A moment hierarchy for spins 1 on a cube with a site inserted in each edge

All 20 sites have spin s = 1. H = Σ J Sᵢ·Sⱼ over 24 bonds:
J = 1 on 1–9, 1–10, 1–11, 2–9, 2–12, 2–13, 3–12, 3–14, 3–15, 4–10, 4–14, 4–16, 5–16, 5–17, 5–18, 6–11, 6–17, 6–19, 7–13, 7–19, 7–20, 8–15, 8–18, 8–20
It has 3.5×10⁹ states and 48 site symmetries. Enclose its ground-state energy E₀.

Bounds are rounded outwards (lower ones down, upper ones up). Gaps and percentages come from the printed bounds.

Luttinger–Tisza. As a matrix, J + diag(μ) ⪰ 0 for μ = 3 on {1…8} and 2 on {9…20}. Then H + ½Σ μSᵢ² is a sum of squares, and E₀ ≥ −½Σ μ s(s+1) = −½(8×3×2 + 12×2×2) ≥ −48.000. With s² instead, unentangled states have ⟨H⟩ ≥ −24.000.

Or split H into solvable pieces and their symmetry images, and add up the minima. S(A) sums the spins on the sites A:
  S₁·S(9,10,11) ≥ −1×(3 + 1) = −4 [8 images]
So E₀ ≥ −8×4 = −32. Luttinger–Tisza's optimum would make S₁·S(9,10,11) ≈ −6.0, below its minimum.

Matrix-product states of spin 4 keeping 10, 30, 100 and 300 multiplets (10 s) certify E₀ ≤ −30.180, −30.519, −30.568 and −30.571. From below, minimize ⟨H⟩ over moments that obey ⟨O†O⟩ ≥ 0 for O in a growing span of operators, and two commutator conditions that any ground state meets. Quadratics are Sᵢ·Sⱼ, Sᵢ×Sⱼ and the symmetric traceless tensors SᵢᵃSⱼᵇ (also with i = j). Gaps are relative to the best trial energy, −30.571:
  the identity and the 20 spins, which is Luttinger–Tisza with the best μ (10 moments, <0.1 s): E₀ ≥ −48.000, gap 57%
  + quadratics on the 24 bonds (60 moments, <0.1 s): E₀ ≥ −32.087, gap 5.0%
  + quadratics on 60 pairs within distance 2 (175 moments, 0.1 s): E₀ ≥ −31.163, gap 1.9%
  + quadratics on all 190 pairs (474 moments, 1 s): E₀ ≥ −30.875, gap 0.99%
  + ⟨[H, Sᵢ·Sⱼ×Sₖ]⟩ = 0 (474 moments, 0.8 s): E₀ ≥ −30.863, gap 0.96%
  + ⟨[O†, [H, O]]⟩ ≥ 0 (474 moments, 2 s): E₀ ≥ −30.823, gap 0.82%
  + Sᵢ(Sⱼ·Sₖ) and Sᵢ·Sⱼ×Sₖ on connected sites (801 moments, 3 s): E₀ ≥ −30.632, gap 0.20%
So −1.5316 ≤ E₀/20 ≤ −1.5285. Entanglement gains at least −24 + 30.571 = 6.571, and the enclosure's width, 0.061, is 0.93% of that.

The quadratics gain 17.125 in reaching −30.875. That bound falls to −32.104 (7% of the gain lost) without Sᵢ·Sⱼ, falls to −36.968 (36% of the gain lost) without Sᵢ×Sⱼ and falls to −30.885 (under 1% of the gain lost) without the tensors.

Uncertified mean ⟨Sᵢ·Sⱼ⟩ in the last relaxation (trial state in brackets), for 184 of the 190 pairs:
  distance 1: −1.276 (−1.274) on 24 pairs like 1–9
  distance 2: 0.769 (0.768) on 12 pairs like 1–2, 0.881 (0.880) on 24 pairs like 9–10
  distance 3: −0.733 (−0.735) on 48 pairs like 1–12
  distance 4: 0.639 (0.641) on 12 pairs like 1–3, 0.766 (0.767) on 12 pairs like 9–14, 0.741 (0.744) on 24 pairs like 9–15
  distance 5: −0.659 (−0.666) on 24 pairs like 1–15
  distance 6: 0.593 (0.599) on 4 pairs like 1–8
The pieces' gap of 4.7% arises as the trial state's unrounded correlations give S₁·S(9,10,11) ≈ −3.82 against −4.

With ⟨H⟩ at most the trial energy, quadratics and commutators certify that in any ground state ⟨Sᵢ·Sⱼ⟩, averaged over the 12 pairs like 1–2, is in [0.666, 0.813], out of [−2, 1]. Likewise 16.7 ≤ S(S+1) ≤ 22.7, so the total spin is 4. As no loop is frustrated, Lieb–Mattis agrees.